Electrons at fillings 2/9, 2/5 and 5/7 of the n = 1 Landau level, in an inversion layer

Spin-polarized electrons on the infinite plane are confined to the n = 1 Landau level, with ν particles per flux quantum. Lengths are in magnetic lengths ℓ, and energies in e²/ℓ. The Coulomb law is averaged over a frozen Fang–Howard profile of density ∝ z² exp(−z). The pair potential v(r) has the transform v̂(k) = (2π/k)(8 + 9k + 3k²)/(8(1 + k)³). The level's form factor is F = 1 − (1/2)x, with x = k². We bound ε, the least interaction energy per particle less the uniform mean field, in this projected model.

Bounds are rounded outwards: lower ones and their terms down, and upper ones (the trial states' energies) up. Gaps and percentages come from the printed numbers.

The guiding centres Rⱼ have a structure factor s = ⟨|Σⱼ exp(ik·Rⱼ)|²⟩/N ≥ 0, averaged over angles and without the mean density's peak. Write x = k² and [f] = ∫s f exp(−x/2) dx. A particle has on average aₘ = 2ν − 2(−1)ᵐ + [Lₘ] ≥ 0 partners of relative angular momentum m, with Laguerre's Lₘ(x). The statistics make aₘ = 0 for even m. Pairs of holes can't be negative in number either, so aₘ ≥ 8 − 4/ν for odd m. With U = (1 − (1/2)x)² v̂/(4π), ε = ε₀ + [U]/2, where ε₀ = −½∫U exp(−x/2) dx = −0.21999, rounded down. Since s ≥ 0, any W ≤ U has [W] ≤ [U]. A certificate is a W whose moment the constraints bound from below. Interval arithmetic proves each inequality for all x > 0.

Those are the pair constraints. For three-fermion operators O, ⟨O†O + OO†⟩ ≥ 0 gives matrix conditions on the same unknowns. T2 is for a pair with odd m and a hole with angular momentum j about it, up to some m + j. Its diagonal is aₘ/4 + [ψ] ≥ 1, where ψ = 2(i!/(i + l)!) xˡ Lᵢ⁽ˡ⁾(x)² exp(−x/2), i = min(m, j) and l = |m − j|. T1 is for three particles, up to some total angular momentum, and starts with 3a₁ + a₃ ≥ 16 − 16/(3ν).

ν = 2/9.
W = 0.0483L₀ + 0.021L₁ + 0.0267L₂ + 0.0106L₃ + 0.0036L₄ + 0.001L₅ = 0.1112 − 0.1256x + 0.0901x²/2 − 0.035x³/6 + 0.0086x⁴/24 − 0.001x⁵/120 ≤ U

x | 0.5 | 1 | 1.7 | 4 | 6 | 10 | 14.3
U | 0.1585 | 0.0391 | 0.0022 | 0.0440 | 0.1195 | 0.2915 | 0.4857
W | 0.0590 | 0.0252 | 0.0021 | 0.0395 | 0.1190 | 0.2769 | 0.4706

So [W] = 0.092 − 0.2224ν + 0.021a₁ + 0.0106a₃ + 0.001a₅, and ε ≥ −0.21999 + 0.02128 = −0.19871.

ν = 2/5. Use T2 for m = 1 and j = 2, with ψ = x(2 − x)² exp(−x/2). The optimum with pair constraints alone violates it, with a₁/4 + [ψ] = 0.713.
W = 0.01334L₀ + 0.0030725L₁ + 0.01002L₂ + 0.00115L₃ + 0.01037ψ = 0.0275825 − 0.0265625x + 0.01347x²/2 − 0.00115x³/6 + 0.01037ψ ≤ U

x | 0.5 | 1 | 1.9 | 4 | 6.9 | 10 | 13.8
U | 0.1585 | 0.0391 | 0.0002 | 0.0440 | 0.1567 | 0.2915 | 0.4629
W | 0.0250 | 0.0139 | 0.0002 | 0.0393 | 0.1565 | 0.2885 | 0.4600

So [W] ≥ 0.02700 + 0.00099a₃ + 0.01037(a₁/4 + [ψ] − 1) + 0.00016(3a₁ + a₃ − 8/3), and ε ≥ −0.21999 + 0.01350 = −0.20649.

ν = 5/7.
W = 0.02299L₀ + 0.00481L₁ + 0.01715L₂ + 0.00538L₃ + 0.0013L₄ + 0.00019L₅ = 0.05182 − 0.0614x + 0.04299x²/2 − 0.01248x³/6 + 0.00225x⁴/24 − 0.00019x⁵/120 ≤ U

x | 0.5 | 1 | 2.2 | 4 | 7.8 | 10 | 15 | 20.1
U | 0.1585 | 0.0391 | 0.0008 | 0.0440 | 0.1950 | 0.2915 | 0.5177 | 0.7525
W | 0.0262 | 0.0099 | 0.0007 | 0.0394 | 0.1949 | 0.2865 | 0.4909 | 0.7187

So [W] ≥ 0.01300 + 0.00481(a₁ − 12/5) + 0.00538(a₃ − 12/5) + 0.00019(a₅ − 12/5), and ε ≥ −0.21999 + 0.00650 = −0.21349.

Upper bounds come from Hartree–Fock states. Uniform occupation gives νε₀, and each density wave adds its direct energy less its exchange.

State | ν = 2/9 | ν = 2/5 | ν = 5/7
uniform occupation | −0.0488 | −0.0879 | −0.1571
stripes | −0.1662 (period 5.6) | −0.1849 (period 5.2) | −0.2018 (period 5.3)
triangular Wigner crystal | −0.1852 | −0.1893 | −0.2070 (of holes)
triangular crystal of 2-particle bubbles | −0.1663 | −0.1911 | −0.2040 (of holes)
triangular crystal of 3-particle bubbles | – | −0.1835 | −0.1956 (of holes)

Optimized lower bounds follow, first from the pair constraints up to a given m, and last with one group of them left out.

Constraints | ν = 2/9 | ν = 2/5 | ν = 5/7 | Time
s ≥ 0 alone | −0.2200 | −0.2200 | −0.2200 | –
m ≤ 1 | −0.2200 | −0.2200 | −0.2200 | 0.04 s
m ≤ 3 | −0.2016 | −0.2079 | −0.2138 | 0.07 s
m ≤ 5 | −0.1985 | −0.2077 | −0.2135 | 0.06 s
m ≤ 7 | −0.1983 | −0.2075 | −0.2134 | 0.06 s
m ≤ 11 | −0.1982 | −0.2075 | −0.2133 | 0.1 s
m ≤ 15 | −0.1981 | −0.2075 | −0.2133 | 0.1 s
m ≤ 19 | −0.1980 | −0.2075 | −0.2133 | 0.1 s
pairs and T1 to 15 | −0.1980 | −0.2068 | −0.2133 | 0.2 s
pairs and T2 to 4 | −0.1980 | −0.2064 | −0.2133 | 0.2 s
pairs and T2 to 10 | −0.1975 | −0.2042 | −0.2125 | 0.5 s
pairs and T1 to 15 and T2 to 16 | −0.1961 | −0.2026 | −0.2117 | 1.7 s
m ≤ 19 without the statistics' zeros | −0.1981 | −0.2076 | −0.2134 | –
m ≤ 19 without aₘ ≥ 0 | −0.2056 | −0.2089 | −0.2133 | –
m ≤ 19 without hole pairs | – | – | −0.2147 | –

With gaps relative to the best trial state's gain over uniform occupation:
At ν = 2/9, −0.1961 ≤ ε ≤ −0.1852 (8.0%); T1 and T2 close 15% of the gap that pairs leave.
At ν = 2/5, −0.2026 ≤ ε ≤ −0.1911 (11%); T1 and T2 close 30% of the gap that pairs leave.
At ν = 5/7, −0.2117 ≤ ε ≤ −0.2070 (9.4%); T1 and T2 close 25% of the gap that pairs leave.

The first amplitudes at the relaxations' optima are uncertified, and 0 means under 0.0005.

m | 1 | 3 | 5 | 7
pseudopotential Vₘ | 0.311 | 0.249 | 0.203 | 0.176
ν = 2/9: aₘ with pair constraints | 0 | 0 | 0 | 3.39
with T1 and T2 | 0 | 0 | 1.18 | 0.83
in the best trial state | 0.03 | 0.31 | 1.03 | 1.64
ν = 2/5: aₘ with pair constraints | 0.66 | 0 | 4.94 | 2.22
with T1 and T2 | 0.85 | 0.68 | 2.76 | 1.51
in the best trial state | 1.14 | 0.86 | 1.67 | 2.07
ν = 5/7: aₘ with pair constraints | 2.40 | 2.40 | 3.49 | 3.83
with T1 and T2 | 2.50 | 2.40 | 3.44 | 2.90
in the best trial state | 2.45 | 2.76 | 3.12 | 3.10